A lower bound worked in full for hydrogen peroxide (HOOH), (4e, 4o)

The model geometry is C2, with these bond lengths in Å: O1–O2 1.42; O1–H1, O2–H2 0.97. Angle: H1–O1–O2 101°. Dihedral: H1–O1–O2–H2 −117°. H is the Coulomb Hamiltonian of 4 electrons in the 4 natural orbitals of a ¹A CASSCF/def2-SVP solution, with 7 inner orbitals (4 a, 3 b) kept full.

Orbitals (C2 labels; main atomic weights):
1 (b): σ(O–H); O 2p 64%, H 1s 28%
2 (a): σ(O–H); O 2p 66%, H 1s 30%
3 (a): σ*(O–H); H 1s 56%, O 2p 23%, non-valence 11%
4 (b): σ*(O–H); H 1s 64%, O 2p 21%

With E_pq = Σ_σ a†_pσ a_qσ, and leaving out the constant energy of the nuclei and inner orbitals, H = Σ h_pq E_pq + ½ Σ (pq|rs)(E_pq E_rs − δ_qr E_ps). The integrals below, rounded to whole millihartrees (mEh), define this finite model, whose lower bounds say nothing about the continuum. Those not related to them by permutation symmetry are zero.
h₁₁ = −2238, h₂₂ = −2147, h₃₃ = −1141, h₄₄ = −1140, h₁₄ = 172, h₂₃ = −162
(11|11) = 552, (22|22) = 542, (33|33) = 541, (44|44) = 539, (11|22) = 544, (11|33) = 529, (11|44) = 528, (22|33) = 526, (22|44) = 524, (33|44) = 540
(12|12) = 250, (13|13) = 104, (14|14) = 110, (23|23) = 112, (24|24) = 105, (34|34) = 279
(11|14) = −67, (11|23) = 65, (12|13) = 32, (12|24) = −23, (12|34) = −249, (13|24) = −104, (13|34) = −16, (14|22) = −62, (14|23) = −110, (14|33) = −46, (14|44) = −43, (22|23) = 62, (23|33) = 45, (23|44) = 41, (24|34) = 6

Enclose its lowest singlet energy E by a trial state and a certificate short enough to check.

Energy bounds are rounded outwards (lower ones down, upper ones up), and floors on eigenvalues and the certificate's constant are rounded down. Gaps come from the printed energies.

The determinant Φ with occupations |2200⟩ has E₀ = 2h₁₁ + 2h₂₂ + (11|11) + (22|22) + 4(11|22) − 2(12|12) = −6000. These orthogonal functions have its spin:
E₃₂E₄₁Φ, with squared norm 4 and coupling to Φ −2(13|24) + 4(14|23) = −232
E₄₂²Φ/2, with coupling to Φ (24|24) = 105, lies −2h₂₂ + 2h₄₄ − (22|22) + (44|44) − 4(11|22) + 4(11|44) + 2(12|12) − 2(14|14) = 2227 above it
E₃₁²Φ/2, with coupling to Φ (13|13) = 104
E₃₂²Φ/2, with coupling to Φ (23|23) = 112
E₄₁²Φ/2, with coupling to Φ (14|14) = 110
On Φ and these, H − E₀ has the lower triangle [0; −232, 9512; 105, 706, 2227; 104, 706, 0, 2387; 112, 58, 279, 250, 2243; 110, 58, 250, 279, 0, 2393]. The coefficients 1, 0.03, −0.05, −0.04, −0.04, −0.04 give E ≤ −6000 − 25.4169/1.0109 ≤ −6025.14. Full CI, which is numerically exact, gives E ≤ −6044.421, so the correlation energy E₀ − E is 44.421 mEh.

On 4 electrons, H is a sum over pairs of K = (h + h′)/3 + v, where h and h′ act on the pair's two electrons and v is their repulsion. A singlet has on average 3 singlet and 3 triplet pairs. Each costs at least K's lowest eigenvalue for its spin (the D condition). The normalized pair 11 has 2×(−2238)/3 + 552 = −940.0, and 12 has (−2238 − 2147)/3 + 544 ± 250. Here are K's blocks, as rounded lower triangles, each with a floor on its eigenvalues that was proved by exact elimination.
Singlet 11, 14, 22, 23, 33, 44: [−940.0; −13.7, −488.0; 250.0, −32.5, −889.3; 45.3, −353.0, 11.3, −458.0; 104.0, −22.6, 112.0, −12.7, −219.7; 110.0, 20.3, 105.0, 8.5, 279.0, −221.0] ≥ −1168.3
Singlet 12, 13, 24, 34: [−667.7; 43.0, −493.3; −27.7, −359.0, −466.7; −214.0, −4.7, −7.0, 58.7] ≥ −840.2
Triplet 12, 13, 24, 34: [−1167.7; −21.0, −701.3; −18.3, −139.0, −676.7; 6.0, −27.3, −19.0, −499.3] ≥ −1170.0
Triplet 14, 23: [−708.0; −145.0, −682.0] ≥ −840.6
So E ≥ −3×1168.3 − 3×1170.0 = −7014.9, a gap of 2185% of the correlation energy.

Holes give the Q condition. The full shell has the Fock elements F₁₁ = −2238 + 552 + 2×544 − 250 + 2×529 − 104 + 2×528 − 110 = 1052, F₂₂ = −2147 + 542 + 2×544 − 250 + 2×526 − 112 + 2×524 − 105 = 1116, F₃₃ = −1141 + 541 + 2×529 − 104 + 2×526 − 112 + 2×540 − 279 = 2095, F₄₄ = −1140 + 539 + 2×528 − 110 + 2×524 − 105 + 2×540 − 279 = 2089, F₁₄ = −115 and F₂₃ = 119, and the energy tr(h + F) = −314. Its 4 holes have −F for h and the same repulsion, and form 3 singlet and 3 triplet pairs.
Singlet 11, 14, 22, 23, 33, 44: [−149.3; −40.5, −409.0; 250.0, −32.5, −202.0; 45.3, −353.0, 31.6, −432.3; 104.0, −22.6, 112.0, 7.5, −855.7; 110.0, −6.6, 105.0, 8.5, 279.0, −853.7] ≥ −1134.1
Singlet 12, 13, 24, 34: [71.3; 57.3, −416.0; −46.7, −359.0, −439.3; −214.0, −23.7, 7.3, −575.7] ≥ −787.5
Triplet 12, 13, 24, 34: [−428.7; −6.7, −624.0; 0.7, −139.0, −649.3; 6.0, −8.3, −4.7, −1133.7] ≥ −1134.0
Triplet 14, 23: [−629.0; −145.0, −656.3] ≥ −788.4
So E ≥ −314 − 3×1134.1 − 3×1134.0 = −7118.3, a gap of 2418%.

Subtracting squares first does better. Let γ_pq = ⟨E_pq⟩ and Γ_pq,rs = Σ_στ ⟨a†_pσ a†_qτ a_sτ a_rσ⟩ = Γ_qp,sr = Γ_rs,pq in a real state, so that ⟨H⟩ = Σ h_pq γ_pq + ½ Σ (pr|qs) Γ_pq,rs. ‖B‖² is ⟨B†B⟩ summed over any spin components, and P†_pq = a†_p↑a†_q↓ + a†_q↑a†_p↓ (one term if p = q).
s₁ = ‖P†₁₂ + 0.15P†₁₃ − 0.11P†₂₄ − 0.11P†₃₄‖² = 2.0934 − 1.0225γ₁₁ − 1.0121γ₂₂ − 0.0346γ₃₃ − 0.0242γ₄₄ + 0.253γ₁₄ − 0.3242γ₂₃ + Γ₁₂,₁₂ + Γ₁₂,₂₁ + 0.0225Γ₁₃,₁₃ + 0.0225Γ₁₃,₃₁ + 0.0121Γ₂₄,₂₄ + 0.0121Γ₂₄,₄₂ + 0.0121Γ₃₄,₃₄ + 0.0121Γ₃₄,₄₃ + 0.3Γ₁₂,₁₃ − 0.22Γ₁₂,₂₄ + 0.3Γ₁₂,₃₁ − 0.22Γ₁₂,₃₄ − 0.22Γ₁₂,₄₂ − 0.22Γ₁₂,₄₃ − 0.033Γ₁₃,₂₄ − 0.033Γ₁₃,₃₄ − 0.033Γ₁₃,₄₂ − 0.033Γ₁₃,₄₃ + 0.0242Γ₂₄,₃₄ + 0.0242Γ₂₄,₄₃
s₂ = ‖P†₂₂ + 0.72P†₁₁ + 0.09P†₃₃ + 0.09P†₄₄‖² = 1.5346 − 0.5184γ₁₁ − γ₂₂ − 0.0081γ₃₃ − 0.0081γ₄₄ + 0.2592Γ₁₁,₁₁ + 0.5Γ₂₂,₂₂ + 0.00405Γ₃₃,₃₃ + 0.00405Γ₄₄,₄₄ + 0.72Γ₁₁,₂₂ + 0.0648Γ₁₁,₃₃ + 0.0648Γ₁₁,₄₄ + 0.09Γ₂₂,₃₃ + 0.09Γ₂₂,₄₄ + 0.0081Γ₃₃,₄₄
s₃ = ‖E₂₃ − 0.97E₁₄ − 0.11E₄₁ + 0.1E₃₂‖² = 0.0121γ₁₁ + 0.01γ₂₂ + γ₃₃ + 0.9409γ₄₄ + 0.953Γ₁₄,₄₁ + 1.01Γ₂₃,₃₂ + 0.2134Γ₁₁,₄₄ − 0.414Γ₁₂,₄₃ − 1.962Γ₁₃,₄₂ + 0.2Γ₂₂,₃₃
s₄ = ‖E₂₄ − 0.97E₁₃ + 0.1E₄₂ − 0.1E₃₁‖² = 0.01γ₁₁ + 0.01γ₂₂ + 0.9409γ₃₃ + γ₄₄ + 0.9509Γ₁₃,₃₁ + 1.01Γ₂₄,₄₂ + 0.194Γ₁₁,₃₃ − 0.394Γ₁₂,₃₄ − 1.96Γ₁₄,₃₂ + 0.2Γ₂₂,₄₄
s₅ = ‖P†₂₃ − 0.85P†₁₄ + 0.57P†₁₁ + 0.5P†₂₂‖² = 4.0199 − 1.0474γ₁₁ − 1.25γ₂₂ − γ₃₃ − 0.7225γ₄₄ + 0.969γ₁₄ − γ₂₃ + 0.16245Γ₁₁,₁₁ + 0.7225Γ₁₄,₁₄ + 0.7225Γ₁₄,₄₁ + 0.125Γ₂₂,₂₂ + Γ₂₃,₂₃ + Γ₂₃,₃₂ − 0.969Γ₁₁,₁₄ + 0.285Γ₁₁,₂₂ + 1.14Γ₁₁,₂₃ − 0.85Γ₁₄,₂₂ − 1.7Γ₁₄,₂₃ − 1.7Γ₁₄,₃₂ + Γ₂₂,₂₃
s₆ = ‖P†₁₃ − 0.58P†₂₄ − 0.21P†₁₂‖² = 2.761 − 1.0441γ₁₁ − 0.3805γ₂₂ − γ₃₃ − 0.3364γ₄₄ − 0.2436γ₁₄ + 0.42γ₂₃ + 0.0441Γ₁₂,₁₂ + 0.0441Γ₁₂,₂₁ + Γ₁₃,₁₃ + Γ₁₃,₃₁ + 0.3364Γ₂₄,₂₄ + 0.3364Γ₂₄,₄₂ − 0.42Γ₁₂,₁₃ + 0.2436Γ₁₂,₂₄ − 0.42Γ₁₂,₃₁ + 0.2436Γ₁₂,₄₂ − 1.16Γ₁₃,₂₄ − 1.16Γ₁₃,₄₂
s₇ = ‖P†₂₂ + 0.71P†₁₄ − 0.3P†₁₁ + 0.27P†₂₃‖² = 2.244 − 0.5941γ₁₁ − 1.0729γ₂₂ − 0.0729γ₃₃ − 0.5041γ₄₄ + 0.426γ₁₄ − 0.54γ₂₃ + 0.045Γ₁₁,₁₁ + 0.5041Γ₁₄,₁₄ + 0.5041Γ₁₄,₄₁ + 0.5Γ₂₂,₂₂ + 0.0729Γ₂₃,₂₃ + 0.0729Γ₂₃,₃₂ − 0.426Γ₁₁,₁₄ − 0.3Γ₁₁,₂₂ − 0.162Γ₁₁,₂₃ + 1.42Γ₁₄,₂₂ + 0.3834Γ₁₄,₂₃ + 0.3834Γ₁₄,₃₂ + 0.54Γ₂₂,₂₃

In ⟨H⟩ − 251s₁ − 321.3s₂ − 244.6s₃ − 229.1s₄ − 52s₅ − 20.9s₆ − s₇, these coefficients change:
constant: −2.0934×251 − 1.5346×321.3 − 4.0199×52 − 2.761×20.9 − 2.244×1 ≥ −1287.5
γ₁₁: −2238 + 1.0225×251 + 0.5184×321.3 − 0.0121×244.6 − 0.01×229.1 + 1.0474×52 + 1.0441×20.9 + 0.5941×1 ≈ −1743.16
γ₂₂: −2147 + 1.0121×251 + 321.3 − 0.01×244.6 − 0.01×229.1 + 1.25×52 + 0.3805×20.9 + 1.0729×1 ≈ −1502.37
γ₃₃: −1141 + 0.0346×251 + 0.0081×321.3 − 244.6 − 0.9409×229.1 + 52 + 20.9 + 0.0729×1 ≈ −1516.9
γ₄₄: −1140 + 0.0242×251 + 0.0081×321.3 − 0.9409×244.6 − 229.1 + 0.7225×52 + 0.3364×20.9 + 0.5041×1 ≈ −1545.46
γ₁₄: 344 − 0.253×251 − 0.969×52 + 0.2436×20.9 − 0.426×1 ≈ 234.77
γ₂₃: −324 + 0.3242×251 + 52 − 0.42×20.9 + 0.54×1 ≈ −198.86
Γ₁₁,₁₁: 276 − 0.2592×321.3 − 0.16245×52 − 0.045×1 ≈ 184.23
Γ₁₂,₁₂: 544 − 251 − 0.0441×20.9 ≈ 292.08
Γ₁₂,₂₁: 250 − 251 − 0.0441×20.9 ≈ −1.92
Γ₁₃,₁₃: 529 − 0.0225×251 − 20.9 ≈ 502.45
Γ₁₃,₃₁: 104 − 0.0225×251 − 0.9509×229.1 − 20.9 ≈ −140.4
Γ₁₄,₁₄: 528 − 0.7225×52 − 0.5041×1 ≈ 489.93
Γ₁₄,₄₁: 110 − 0.953×244.6 − 0.7225×52 − 0.5041×1 ≈ −161.18
Γ₂₂,₂₂: 271 − 0.5×321.3 − 0.125×52 − 0.5×1 = 103.35
Γ₂₃,₂₃: 526 − 52 − 0.0729×1 ≈ 473.93
Γ₂₃,₃₂: 112 − 1.01×244.6 − 52 − 0.0729×1 ≈ −187.12
Γ₂₄,₂₄: 524 − 0.0121×251 − 0.3364×20.9 ≈ 513.93
Γ₂₄,₄₂: 105 − 0.0121×251 − 1.01×229.1 − 0.3364×20.9 ≈ −136.46
Γ₃₃,₃₃: 270.5 − 0.00405×321.3 ≈ 269.2
Γ₃₄,₃₄: 540 − 0.0121×251 ≈ 536.96
Γ₃₄,₄₃: 279 − 0.0121×251 ≈ 275.96
Γ₄₄,₄₄: 269.5 − 0.00405×321.3 ≈ 268.2
Γ₁₁,₁₄: −134 + 0.969×52 + 0.426×1 ≈ −83.19
Γ₁₁,₂₂: 250 − 0.72×321.3 − 0.285×52 + 0.3×1 ≈ 4.14
Γ₁₁,₂₃: 64 − 1.14×52 + 0.162×1 ≈ 4.88
Γ₁₁,₃₃: 104 − 0.0648×321.3 − 0.194×229.1 ≈ 38.73
Γ₁₁,₄₄: 110 − 0.0648×321.3 − 0.2134×244.6 ≈ 36.98
Γ₁₂,₁₃: 130 − 0.3×251 + 0.42×20.9 ≈ 63.48
Γ₁₂,₂₄: −46 + 0.22×251 − 0.2436×20.9 ≈ 4.13
Γ₁₂,₃₁: 64 − 0.3×251 + 0.42×20.9 ≈ −2.52
Γ₁₂,₃₄: −208 + 0.22×251 + 0.394×229.1 ≈ −62.51
Γ₁₂,₄₂: −124 + 0.22×251 − 0.2436×20.9 ≈ −73.87
Γ₁₂,₄₃: −220 + 0.22×251 + 0.414×244.6 ≈ −63.52
Γ₁₃,₂₄: −498 + 0.033×251 + 1.16×20.9 ≈ −465.47
Γ₁₃,₃₄: −32 + 0.033×251 ≈ −23.72
Γ₁₃,₄₂: −220 + 0.033×251 + 1.962×244.6 + 1.16×20.9 ≈ 292.43
Γ₁₃,₄₃: −92 + 0.033×251 ≈ −83.72
Γ₁₄,₂₂: −46 + 0.85×52 − 1.42×1 = −3.22
Γ₁₄,₂₃: −498 + 1.7×52 − 0.3834×1 ≈ −409.98
Γ₁₄,₃₂: −208 + 1.96×229.1 + 1.7×52 − 0.3834×1 ≈ 329.05
Γ₂₂,₂₃: 124 − 52 − 0.54×1 = 71.46
Γ₂₂,₃₃: 112 − 0.09×321.3 − 0.2×244.6 ≈ 34.16
Γ₂₂,₄₄: 105 − 0.09×321.3 − 0.2×229.1 ≈ 30.26
Γ₂₄,₃₄: 82 − 0.0242×251 ≈ 75.93
Γ₂₄,₄₃: 12 − 0.0242×251 ≈ 5.93
Γ₃₃,₄₄: 279 − 0.0081×321.3 ≈ 276.4
Sharing each, unrounded, among its equal moments gives new integrals, and a new K.
Singlet 11, 14, 22, 23, 33, 44: [−793.65; −3.48, −767.46; 4.14, −2.28, −794.88; 3.45, −40.47, 3.66, −719.62; 38.73, −22.63, 34.16, 16.77, −472.87; 36.98, −5.47, 30.26, 8.49, 276.40, −493.91] ≥ −798.66
Singlet 12, 13, 24, 34: [−791.69; −2.67, −724.63; 4.26, −86.52, −638.47; −63.02, −14.59, 7.78, −207.86] ≥ −798.66
Triplet 12, 13, 24, 34: [−787.85; −0.14, −443.84; −0.13, −378.95, −365.55; 0.50, −9.13, 1.86, −759.79] ≥ −787.87
Triplet 14, 23: [−445.10; −369.52, −345.38] ≥ −768.11
So E ≥ −1287.5 − 3×798.66 − 3×787.87 = −6047.09, a gap of 6.0%, and with the short trial state −6047.09 ≤ E ≤ −6025.14.

What each square buys, with the weights optimized afresh each time:
square | E ≥ with those up to it | E ≥ with all but it
s₁ | −6537 | −6543
s₂ | −6078.9 | −6450
s₃ | −6077.6 | −6070.4
s₄ | −6069.2 | −6067.0
s₅ | −6057.7 | −6069.2
s₆ | −6047.4 | −6052.7
s₇ | −6046.9 | −6047.4

A semidefinite program over all squares of aa, a†a† and a†a (DQG) certifies −6044.427 (a gap of 0.014%, in 0.03 s). Adding T1 and T2′, the sums of two squares of cubic operators whose three-electron terms cancel, gives −6044.422 (exact but for rounding).